A particle in a polyiamond of 25 triangles

·· ·· ·· ▼A ▲B ▼C ·· ·· ··
·· ▲D ▼E ▲F ▼G ·· ·· ·· ··
▲H ▼I ▲J ▼K ▲L ·· ·· ·· ··
▼M ▲N ▼O ▲P ▼Q ▲R ▼S ▲T ▼U
·· ▼V ·· ·· ·· ▼W ▲X ▼Y ··

These equilateral triangles of side 1 are joined along their common edges. Bound the lowest eigenvalue λ₁ of the continuum −∇² with hard walls. Where is the particle?

Bounds are rounded outwards (lower ones down, upper ones up), and the tabulated levels μ are rounded down. Gaps come from the printed bounds.

The area is 25√3/4, so Faber–Krahn gives λ₁ ≥ 1.678. Along the three lattice directions, chord lengths ℓ are at most (5, 5, 3) in O; (5, 4, 3) in K; (5, 3, 3) in J. Each chord costs at least π²/ℓ², |∇ψ|² is 2/3 of the three squared derivatives' sum, and no triangle, listed or not, has a smaller Σ1/ℓ² than the first, so λ₁ ≥ (2π²/3)(1/25 + 1/25 + 1/9) ≥ 1.257.

Crouzeix–Raviart functions are linear on each triangle and match only at edge midpoints. Their lowest level μ obeys μu = 16u − 4s, where s sums u over the other edges of an edge's two triangles. By Collatz–Wielandt, the largest s/u for any positive u on the 28 inner edges bounds μ from below:

edge | u | s | s/u ≤
AB | 6 | 6 + 12 = 18 | 3.000
BC | 6 | 6 + 12 = 18 | 3.000
BG | 12 | 6 + 6 + 27 = 39 | 3.250
DE | 19 | 33 + 29 = 62 | 3.264
DI | 33 | 19 + 33 + 58 = 110 | 3.334
EF | 29 | 19 + 27 + 49 = 95 | 3.276
FG | 27 | 12 + 29 + 49 = 90 | 3.334
FK | 49 | 29 + 27 + 64 + 43 = 163 | 3.327
HI | 33 | 33 + 18 + 58 = 109 | 3.304
HM | 18 | 33 + 26 = 59 | 3.278
IJ | 58 | 33 + 33 + 64 + 63 = 193 | 3.328
JK | 64 | 49 + 58 + 63 + 43 = 213 | 3.329
JO | 63 | 58 + 64 + 46 + 42 = 210 | 3.334
KL | 43 | 49 + 64 + 30 = 143 | 3.326
LQ | 30 | 43 + 30 + 27 = 100 | 3.334
MN | 26 | 18 + 46 + 22 = 86 | 3.308
NO | 46 | 63 + 26 + 22 + 42 = 153 | 3.327
NV | 22 | 26 + 46 = 72 | 3.273
OP | 42 | 63 + 46 + 30 = 139 | 3.310
PQ | 30 | 30 + 42 + 27 = 99 | 3.300
QR | 27 | 30 + 30 + 15 + 15 = 90 | 3.334
RS | 15 | 27 + 15 + 8 = 50 | 3.334
RW | 15 | 27 + 15 + 6 = 48 | 3.200
ST | 8 | 15 + 4 + 5 = 24 | 3.000
TU | 4 | 8 + 5 = 13 | 3.250
TY | 5 | 8 + 4 + 4 = 16 | 3.200
WX | 6 | 15 + 4 = 19 | 3.167
XY | 4 | 5 + 6 = 11 | 2.750

So μ ≥ 16 − 4×10/3 = 8/3, from DI, FG, JO, LQ, QR and RS. Liu's bound 1/λ₁ ≤ 1/μ + (0.1893h)² allows for what such functions miss on triangles of side h. With h = 1 it gives λ₁ ≥ 2.434. From above, take a continuous piecewise linear ψ with these values on the lattice with h = 1/2, where dots lie on the wall:

             ·   ·   ·   ·   ·
               ·   0   0   ·
         ·   ·   ·   1   ·
       ·   7   8   4   ·
     ·  11  16  12   ·
   ·  11  19  19  11   ·
 ·   7  15  19  16   8   ·   ·   ·   ·   ·
   ·   8  12  11   8   4   1   1   0   ·
     ·   4   ·   ·   ·   1   1   0   ·
       ·   ·           ·   1   0   ·
         ·               ·   ·   ·

With Σψ² = 3000 and Σψψ′ = 7273 over neighbouring pairs, λ₁ ≤ 32(9000 − 7273)/(9000 + 7273) ≤ 3.397. On finer meshes, the same two methods give:

h | edges | μ | lower | upper | gap/upper | time
1/2 | 131 | 2.997 | 2.918 | 3.383 | 14% | 7 ms
1/4 | 562 | 3.0888 | 3.067 | 3.208 | 4.4% | 10 ms
1/8 | 2324 | 3.119 | 3.113 | 3.158 | 1.4% | 30 ms
1/16 | 9448 | 3.1297 | 3.128 | 3.143 | 0.48% | 0.3 s (also bounding λ₂ to λ₅)

Given λ₂ ≥ 5.88 from the last mesh, Lehmann–Goerisch with 2213 quartic functions narrows this to 3.135113 ≤ λ₁ ≤ 3.135158.

From the largest down, the probabilities in the best trial state, and in brackets those of the Crouzeix–Raviart eigenvector at h = 1 (both uncertified), are J 23.6% (20.6%), K 14.2% (14.9%), O 13.9% (14.0%), I 12.2% (9.9%), F 5.4% (6.9%), N 5.0% (5.7%), L 4.2% (4.9%), P 4.1% (4.6%), Q 3.9% (4.3%), D 3.4% (2.6%), H 3.4% (2.5%), E 2.8% (2.0%) and the other 13 together 3.9% (7.1%).